He₂³⁺ at a bond length of 2, lowest σu state: from a local energy fitted at a few configurations to a proof

An electron moves around two fixed nuclei on the z axis: A, of charge 2, at z = −1, and B, of charge 2, at z = 1. Its distances are a from A and b from B. E is the lowest level with angular momentum 0 about the z axis that is odd in z. In atomic units, without the constant Coulomb energy between A and B,
  H = −∇²/2 + V, with V = −2/a − 2/b.
A large variational calculation gives E ≈ −2.78220 (computed), and the continuum for this symmetry starts at 0. The task is to prove a lower bound without a basis set.

Use the prolate spheroidal coordinates λ = (a + b)/2 and μ = (a − b)/2, and let p = λ² − μ², so that λ ≥ 1, −1 ≤ μ ≤ 1 and V = −4λ/p. The lowest state is unique and has no nodes beyond those that its symmetry forces, so it is χ times a function of λ and μ that is even in μ, where χ = z. As ∇²χ = 0, ∇²(χf) = χΔf, where Δf = ∇²f + 2∇χ·∇f/χ. Then
  |∇λ|² = (λ² − 1)/p, |∇μ|² = (1 − μ²)/p, ∇λ·∇μ = 0, Δλ = 4λ/p − 2/(λp), Δμ = 2/(μp) − 4μ/p.

The local energy of φ = χ exp(−S) is
  W = Hφ/φ = V + ΔS/2 − |∇S|²/2.
For any state ψ of this form, integration by parts gives ⟨ψ|H − W|ψ⟩ = ∫|∇ψ − ψ∇φ/φ|²/2 ≥ 0, so E ≥ inf W (Barta's inequality). Here S must be finite inside the region. It may have cusps, but no kink across a surface, which would add a delta function to W. It is easy to choose the coefficients that maximize the lowest W on a sample of configurations, but that proves nothing, since the optimum tends to push W down wherever it is not sampled. So minimize W numerically to find a counterexample, a simple configuration where W is lower, add it to the sample, and optimize again. The coefficients are rounded one at a time, optimizing the rest again. Rounding can lower W a little. The final bound is a round number just below inf W, and its gap to E comes from the printed numbers. Where W can diverge, the constraint is that its leading coefficient is not negative. Limits are for ε → 0⁺.

Take S = αλ + βμ²/(0.5 + λ) + γ/λ, for which
  W = γ(λ² − 1)/(λ³p) + γ/(λ³p) − (α + 2γ)/(λp) + 2(α − 2)λ/p + β(1 − μ²)/(p(0.5 + λ)) + 2β/(p(0.5 + λ)) − 4βμ²/(p(0.5 + λ)) + βμ²/(λp(0.5 + λ)²) − 2β²μ²(1 − μ²)/(p(0.5 + λ)²) − 2βλμ²/(p(0.5 + λ)²) + βμ²(λ² − 1)/(p(0.5 + λ)³) − (λ² − 1)(−γ/λ² + α − βμ²/(0.5 + λ)²)²/(2p).
The last two terms of S were picked by scanning about 25 simple ones, with constants sized from the variational wave function. That scan already optimized S over all configurations, and proved E ≥ −3.02 with
  S = 2.38λ − 0.86μ²/(0.5 + λ) − 0.4/λ.
Here the coefficients are found again from a sample, and the known optimum's gap to E sets how finely to round, and when to stop.

Begin with a sample of typical configurations, drawn at random from the variational wave function and moved to the nearest points of a coarse grid:
  λ = 1.5, μ = 1 (on the axis, 0.50 from B): W ≈ −4.8 + 1.867α − 1.142β − 0.5333γ − (0.7071α − 0.1768β − 0.3143γ)²
  λ = 1.25, μ = 1 (on the axis, 0.25 from B): W ≈ −8.889 + 3.022α − 2.832β − 1.422γ − (0.7071α − 0.2309β − 0.4525γ)²
  λ = 1.1, μ = 0.5 (0.60 from B): W ≈ −4.583 + 1.345α + 1.021β − 0.947γ − (0.3307α − 0.0323β − 0.2733γ)² − (0.3906β)²
  λ = 1.1, μ = 0 (in the midplane): W ≈ −3.636 + 1.067α + 1.55β − 0.7513γ − (0.2946α − 0.2435γ)²

Round 1. The best coefficients for the sample are about γ = 9.5, β = 0.87 and α = 7.93, and the lowest W in it is then −2.15. That is above the computed E, so W must be lower somewhere else.
A counterexample is λ = 1, μ = 1 − ε (at B), where
  εW → α/2 − 8β/9 − γ/2 − 2.
With these coefficients that is −3.6, so W → −∞. Add it to the sample.

Round 2. The best coefficients for the sample are about γ = 0.22, β = −0.85 and α = 2.71, and the lowest W in it is then −2.88.
A counterexample is λ = 1/ε + 1, μ = 0 (far away, in the midplane), where
  W → −α²/2.
With these coefficients that is −3.67. Add it to the sample.

Round 3. The best coefficients for the sample are about γ = −0.19, β = −0.84 and α = 2.407, and the lowest W in it is then −2.90.
A counterexample is λ = 1, μ = 0.8 (between A and B, 0.20 from B), where
  W = −128β²/225 + 25α/9 − 94β/81 − 25γ/9 − 100/9.
With these coefficients that is −3.32. Add it to the sample.

Round 4. The best coefficients for the sample are about γ = −0.47, β = −0.89 and α = 2.27, and the lowest W in it is then −2.94.
A counterexample is λ = 1, μ = 0.5 (between A and B, 0.50 from B), where
  W = −2β²/9 + 4α/3 + 38β/27 − 4γ/3 − 16/3.
With these coefficients that is −3.11. Add it to the sample.

Round 5. The best coefficients for the sample are about γ = −0.33, β = −0.82 and α = 2.4, and the lowest W in it is then −3.00.
A counterexample is λ = 1, μ = 0.7 (between A and B, 0.30 from B), where
  W = −98β²/225 + 100α/51 + 134β/459 − 100γ/51 − 400/51.
With these coefficients that is −3.022. Add it to the sample.

Round 6. The best coefficients for the sample are about γ = −0.4, β = −0.84 and α = 2.36, and the lowest W in it is then −3.00.
No configuration is much lower now. With S = 2.36λ − 0.84μ²/(0.5 + λ) − 0.4/λ, the inequality W ≥ −3.02, with its denominators cleared, was verified rigorously for all configurations by Bernstein subdivision. That proves E ≥ −3.02, which leaves a gap of 0.24 to the computed E. This bound is the same as the one that the scan had already proved. Without rounding, the lowest W in the sample could reach −2.99 (computed). So no coefficients can give more than about that, and the rest of the gap needs more terms.